Bounds on ground-state correlations in the Kondo lattice model on the chain at n = 7/8

Spin-½ electrons move on an infinite one-dimensional lattice. Each site i also has a localized spin ½, labelled i′. The bonds are j–(j+1). Each site has two bonds.

  H = −Σ_bonds t T_ij + Σ_sites J_K S_i·S_i′,

with T_ij = Σ_σ (c†_iσ c_jσ + h.c.), n_i = n_i↑ + n_i↓ and S_i the spin at i. Here t = 1 and J_K = −8. There are n = 7/8 electrons per site, and e is the ground-state energy per site. What can be proved about ⟨S_0·S_0′⟩ and ⟨d_0⟩, with d_i = n_i↑ n_i↓, and about other local means, in any ground state averaged over the translations and point symmetries of H?

Bounds and proved ranges are rounded outwards (lower ends down, upper ends up), and a tiny safety margin can shift even round values. Percentages and ratios come from the printed numbers.

Averaging also over spin rotations changes none of the means bounded here. The state's expectation values (moments) have the given density, and obey four more kinds of constraint. Minimizing and maximizing a mean over all symmetric moments that do so is a semidefinite program, whose dual certifies the range.

Positivity: ⟨O†O⟩ ≥ 0 for every O on one bond, and for all linear combinations of the following. Operators are taken from windows: those of radius 0 to 3, counted in bonds, around the site 0 hold 1, 3, 5 and 7 sites. The largest supplies c_i; {b_i, S_i′ c_i}. That of radius 2 supplies S_i; {n_i, n_i², S_i S_i′}; c_i c_i; c†_i c_j; c_i c_j; ñ_i c_j; S_i c_j; c†_i c_j c_j; S_i S_j; c†_i c_j c_k; ñ_i c_l. Here a pair i, j is a bond; a triple i, j, k is any three connected sites; l is two bonds from i; ñ_i = n_i − 1; b_iσ = (2n_i,−σ − 1)c_iσ. Adjoints and all spin components are included, and an index may be primed. These involve 721 moments and give e ≥ −2.4074.

Energy: a ground state lies below every trial state. Uncorrelated sites, filled at random so as to minimize just the on-site terms, have energy −1.75. A Fermi sea among frozen local spins (hardly any net spin) gives e ≤ −2.2013. Matrix-product states of bond dimension 16, 40 and 100 give e ≤ −2.3191, −2.3271 and −2.3286. So the moments' energy is held below −2.3286.

Stationarity: ⟨[H, O]⟩ = 0 for every number-conserving O. A search among O of low degree gave 16 independent equations with no new moments, raising the bound to −2.4022.

Stability: the state is a ground state of H − μN for some chemical potential μ, so ⟨O†[H − μN, O]⟩ ≥ 0. This is imposed for linear combinations of one-site operators from the window of radius 2. Since μ is unknown, they have to conserve N. For Hermitian O it is the sum rule ⟨[O, [H, O]]⟩ ≥ 0, and with X_ij = Σ_σ (c†_iσ c_jσ + h.c.) n_i,−σ:
  O = n_0 gives 2⟨T_01⟩ ≥ 0;
  O = d_0 gives 2⟨X_01⟩ ≥ 0;
  O = Sᶻ_0 gives (16/3)⟨S_0·S_0′⟩ + 0.5⟨T_01⟩ ≥ 0.

The table has the proved ranges as constraints are added, and then as some are weakened again.
constraints | ⟨S_0·S_0′⟩ | ⟨d_0⟩ | seconds
single bonds and energy | 0.0742 to 0.2152 | 0.007 to 0.245 | 0.1
positivity and energy | 0.1514 to 0.2073 | 0.022 to 0.128 | 4
+ stationarity | 0.1653 to 0.1948 | 0.045 to 0.103 | 4
+ stability | 0.1653 to 0.1948 | 0.045 to 0.103 | 4
all four, with the mean-field ceiling −2.2013 | 0.1439 to 0.2052 | 0.026 to 0.139 | 4
no energy ceiling | −0.0001 to 0.2188 | 0.000 to 0.438 | 3
no energy ceiling and no stability | −0.6481 to 0.2188 | 0.000 to 0.438 | 3
For ⟨S_0·S_0′⟩, stationarity narrows the range by 47%. With no ceiling it is 7.4 times as wide, and there stability cuts 75% of the range. For ⟨d_0⟩, stationarity narrows the range by 45%. With no ceiling it is 7.6 times as wide.

With all constraints, and P_ij = c†_i↑ c†_i↓ c_j↓ c_j↑ + h.c., the proved ranges are these, beside uncertified values.
mean | bonds apart | proved range | best trial state | mean field
⟨d_0⟩ | 0 | 0.045 to 0.103 | 0.065 | 0.054
⟨T_01⟩ | 1 | 0.770 to 1.006 | 0.860 | 0.716
⟨T_02⟩ | 2 | −0.144 to 0.337 | 0.161 | 0.130
⟨T_03⟩ | 3 | −0.494 to 0.232 | −0.156 | −0.196
⟨S_0·S_0′⟩ | 0 | 0.1653 to 0.1948 | 0.1836 | 0.1856
⟨S_0·S_1⟩ | 1 | −0.276 to −0.095 | −0.210 | −0.115
⟨S_0′·S_1′⟩ | 1 | −0.428 to 0.089 | −0.314 | −0.125
⟨S_0′·S_2′⟩ | 2 | −0.574 to 0.250 | 0.105 | −0.125
⟨S_0·S_2⟩ | 2 | −0.253 to 0.174 | 0.057 | −0.069
⟨S_0·S_3⟩ | 3 | −0.346 to 0.250 | −0.027 | 0.135
⟨S_0′·S_3′⟩ | 3 | −0.632 to 0.250 | −0.040 | 0.250
⟨n_0 n_1⟩ | 1 | 0.612 to 0.748 | 0.683 | 0.692
⟨n_0 n_2⟩ | 2 | 0.667 to 0.852 | 0.754 | 0.758
⟨n_0 n_3⟩ | 3 | 0.631 to 0.889 | 0.756 | 0.756
⟨P_01⟩ | 1 | 0.027 to 0.118 | 0.068 | 0.059
⟨P_02⟩ | 2 | −0.089 to 0.093 | 0.002 | 0.005

The sign of the spin correlation is antiferromagnetic for ⟨S_0·S_1⟩, and ferromagnetic for ⟨S_0·S_0′⟩, and left open for ⟨S_0′·S_1′⟩, ⟨S_0′·S_2′⟩, ⟨S_0·S_2⟩, ⟨S_0·S_3⟩ and ⟨S_0′·S_3′⟩. The ranges exclude the mean-field value of ⟨T_01⟩. The energy itself is known to 13% of the 0.5786 gained over the uncorrelated sites: −2.4022 ≤ e ≤ −2.3286.